How low can the energy of NO₂ go?

23 nonrelativistic electrons move in the continuum among 3 fixed point nuclei: two of charge 8 and one of charge 7. All Coulomb terms are included. E is the infimum of the ground-state energy, in hartrees, over all positions of the nuclei. Bound it by hand.

Final and intermediate bounds are rounded outwards (lower ones down, upper ones up) unless marked ≈, with the constant K rounded down. Gaps come from the printed bounds.

1. The united atom. Drop every repulsion, and give a nucleus of charge Z the share Z/23 of the kinetic energy. The Hamiltonian becomes an average of bare atoms of charge 23, whose shells fill as 2, 8, 13:
E ≥ −(529/2)·(2 + 8/4 + 13/9) = −25921/18 ≥ −1440.1.

2. The nearest nucleus. The potential is linear in each nuclear charge, so at worst each is 0 or 8. By Baxter's inequality the whole potential energy is at least −Σ 17/dᵢ, where dᵢ is electron i's distance from the nearest nucleus. The kinetic energy at density ρ is at least K∫ρ^(5/3) (Lieb–Thirring), with K = 2.23 (Frank, Hundertmark, Jex and Nam), and Kρ^(5/3) − Wρ ≥ −cW₊^(5/2) with c = 0.4(0.6/K)^(3/2). Here c ≤ 0.0559. For W = 17/d − 17/0.47, ∫W₊^(5/2) ≤ 3·(5π²/4)·17^(5/2)·√0.47 ≤ 30240, so
E ≥ −0.0559·30240 − 23·17/0.47 ≥ −2522.4.

3. Teller's theorem. By Lieb and Oxford, Σ 1/rᵢⱼ averages at least the Hartree energy D less 1.68∫ρ^(4/3). Since 1.68ρ^(4/3) ≤ 0.3ρ^(5/3) + 0.84²ρ/0.3, that costs 0.84²·23/0.3 ≤ 54.10 and leaves K = 1.93, with c ≤ 0.0694. What remains is a Thomas–Fermi functional, in which atoms never bind, so each nucleus can be treated alone. The tangent to D at a cloud that screens Z/r to W = Z/(r(1 + ar)²) costs 0.4Z²a, and ∫W^(5/2) = (35π²/32)Z^(5/2)/√a.
O, with a = 1.9: 0.4·8²·1.9 + 0.0694·(35π²/32)·8^(5/2)/√1.9 ≤ 147.1
N, with a = 1.8: 0.4·7²·1.8 + 0.0694·(35π²/32)·7^(5/2)/√1.8 ≤ 107.7
So E ≥ −2·147.1 − 107.7 − 54.10 = −456.

4. Separate atoms as the trial state. For this bound, take the fillings 1s² 2p⁶ and 1s² 2p⁵, which needn't be the atom's own. Average over determinants and drop exchange. By Newton's theorem each pair repels by at most ⟨1/r⟩ of its later member, so each subshell sees a point charge Z* and can be hydrogenic. Within a nodeless one there is a further factor 1 − C(4n, 2n)/16ⁿ, at most 5/8 for 1s and 0.73 for 2p.
O 1s²: Z* = 8 − 5/16 = 7.6875, energy −2·7.6875²/2 ≤ −59.09
O 2p⁶: Z* = 8 − 2 − 2.5·0.73 = 4.175, energy −6·4.175²/8 ≤ −13.07
N 1s²: Z* = 7 − 5/16 = 6.6875, energy −2·6.6875²/2 ≤ −44.72
N 2p⁵: Z* = 7 − 2 − 2·0.73 = 3.54, energy −5·3.54²/8 ≤ −7.83
Adding the atoms, E ≤ −2·72.16 − 52.55 ≤ −196.8.

Result: −456 ≤ E ≤ −196.8. Relative to the trial state's total binding, 196.8, the gaps are 632% (united atom), 1182% (Baxter and Lieb–Thirring) and 132% (Teller). Step 1 isn't extensive: for 2 copies of NO₂ the united atom gives −1058·(2 + 8/4 + 18/9 + 18/16) ≈ −7538, below step 2's −5044.8.